A donor in a prolate valley

The masses along x, y and z are 1, 1 and 20. In effective atomic units H = ½p_x² + ½p_y² + 0.025p_z² − 1/r. Enclose E, the second level with L_z = m = 2 and even parity under z → −z, in the 3D continuum.

Bounds are rounded outwards (lower ones down, upper ones up). Gaps and percentages come from the printed numbers.

Lowering every inverse mass to 0.05 leaves a Coulomb level with n = 4, so E ≥ −1/(2·0.05·4²) ≥ −0.62500.

To prove E ≥ ε, show that H − ε has at most one negative eigenvalue. For a share t of the kinetic energy, write H − ε = [t(p² + λ²)/2 − 1/r] + W. The bracket is diagonal in the Sturmians, which are Coulomb functions with the common exponent λ and ⟨1/r⟩ = 1. Its entries are tλn − 1, with n = radial nodes + ℓ + 1, so only the first few are negative. W is a sum of squares ‖Xψ‖². Projecting each Xψ on a few Sturmians can only lower it, and leaves a finite matrix (Bazley–Fox).

Take t = 0.05, λ = 2.5 and ε = −0.15626, so that W = 0.475(p_x² + p_y²) + 0.00001. Drop the last term, which is positive. Let c₁ to c₉ be ψ's coefficients on (nℓ) = 3d, 4d, 5d, 5g, 6d, 6g, 7d, 7g, 7i. The bracket is nonnegative on all others, and on these it gives
  −0.625c₁² − 0.5c₂² − 0.375c₃² − 0.375c₄² − 0.25c₅² − 0.25c₆² − 0.125c₇² − 0.125c₈² − 0.125c₉².
Projected on n ≤ 6, the term in p_x² + p_y² adds
  3.040(c₁ + (31√6/192)c₂ − 0.03410c₃ + 0.2461c₄ − (√14/56)c₅ + (5√70/448)c₆ − (√14/112)c₇ + 0.03650c₈)²
  + 3.451(c₂ + 0.4656c₃ − (√42/434)c₄ − (8√21/217)c₅ + 0.2361c₆ − (4√21/217)c₇ + 0.09229c₈)²
  + 3.546(c₃ − (√3/54)c₄ + (5√6/36)c₅ − (√30/324)c₆ − (2√6/27)c₇ + 0.1982c₈)²
  + 3.189(c₄ + (6√10/145)c₆ − 0.07904c₈ + 0.4429c₉)²
  + 2.545(c₅ − (√5/45)c₆ + (2/3)c₇ − (√110/90)c₈)²
  + 1.529(c₆ + (√22/11)c₈ − 0.1209c₉)²
  + 1.188(c₇)²
  + 1.188(c₈)²
  + 1.188(c₉)².
The sum has the diagonal 2.42, 3.43, 3.92, 3.00, 2.82, 1.56, 2.34, 1.57, 1.71. Eliminating c₉ down to c₁ gives the pivots 1.71, 1.55, 2.26, 1.24, 1.75, 1.61, 2.21, 1.64, 1.40. With no negative pivots, E ≥ −0.15626.

Now every square is projected on n ≤ N + 1 and ℓ ≤ max ℓ + 1. The upper bound is Rayleigh–Ritz's on n ≤ N, with its own λ, and both are checked in interval arithmetic.
N | max ℓ | functions | λ | t | lower | upper | gap/binding | seconds, given λ
4 | 3 | 2 | 2.9 | 0.05 | −0.22 | −0.036 | 3.5 | 0.07
5 | 4 | 4 | 2.6 | 0.049 | −0.17 | −0.038 | 2.5 | 0.07
7 | 6 | 9 | 2.6 | 0.039 | −0.132 | −0.0448 | 1.7 | 0.07
9 | 8 | 16 | 2 | 0.042 | −0.085 | −0.0482 | 0.71 | 0.08
12 | 11 | 30 | 1.5 | 0.049 | −0.0579 | −0.0502 | 0.15 | 0.08
16 | 12 | 54 | 1.5 | 0.047 | −0.0536 | −0.05115 | 0.047 | 0.1
22 | 14 | 98 | 1.5 | 0.046 | −0.05227 | −0.05157 | 0.013 | 0.1
30 | 17 | 168 | 1.2 | 0.049 | −0.05200 | −0.05175 | 0.0048 | 0.2
42 | 21 | 310 | 1.2 | 0.049 | −0.051887 | −0.051857 | 5.8e-4 | 0.4
58 | 26 | 572 | 1.5 | 0.046 | −0.0518735 | −0.0518723 | 2.3e-5 | 1
λ and t are only roughly tuned in each row, so a row can do worse than an earlier bound. The binding energy obeys 0.0518723 ≤ −E ≤ 0.0518735, and relative gaps use its lower end. The earlier lower bounds fall short of the best upper one by 1100% (heaviest mass) and 201% (the worked projection).

At N = 42 and ε = −0.051887, W = 0.4755(p_x² + p_y²) + 0.0005p_z² + 0.016607. Without the term in p_x² + p_y², the bound is −0.64; without p_z², the bound is −0.05206.

Keeping only the lowest angular momenta, at N = 42 and the same λ, with t searched afresh:
max ℓ | its weight in ψ at N = 58 (uncertified) | lower | upper
2 | 0.3923 | none found | −0.0361
4 | 0.1965 | none found | −0.0411
6 | 0.2026 | none found | −0.0454
8 | 0.1197 | none found | −0.0485
10 | 0.0547 | none found | −0.0502

The best Ritz function's moments (uncertified) are ⟨1/r⟩ ≈ 0.104, ⟨x² + y²⟩ ≈ 124, ⟨z²⟩ ≈ 17.3, ⟨p_x² + p_y²⟩ ≈ 0.0867 and ⟨p_z²⟩ ≈ 0.340.

Other levels, bounded the same way:
sector | level | lower | upper | level − E ≥ | ≤
m = 0, even in z | 1 | −1.051166 | −1.051143 | −0.999294 | −0.999269
m = 0, odd in z | 1 | −0.512649 | −0.512641 | −0.460777 | −0.460767
m = 1, even in z | 1 | −0.184272 | −0.184270 | −0.132400 | −0.132396
m = 2, even in z | 1 | −0.072070 | −0.072069 | −0.020198 | −0.020195

Varying the mass along z:
mass along z | binding at least | at most
6 | 0.041499 | 0.041500
14 | 0.048786 | 0.048787
20 | 0.051872 | 0.051874
28 | 0.054667 | 0.054686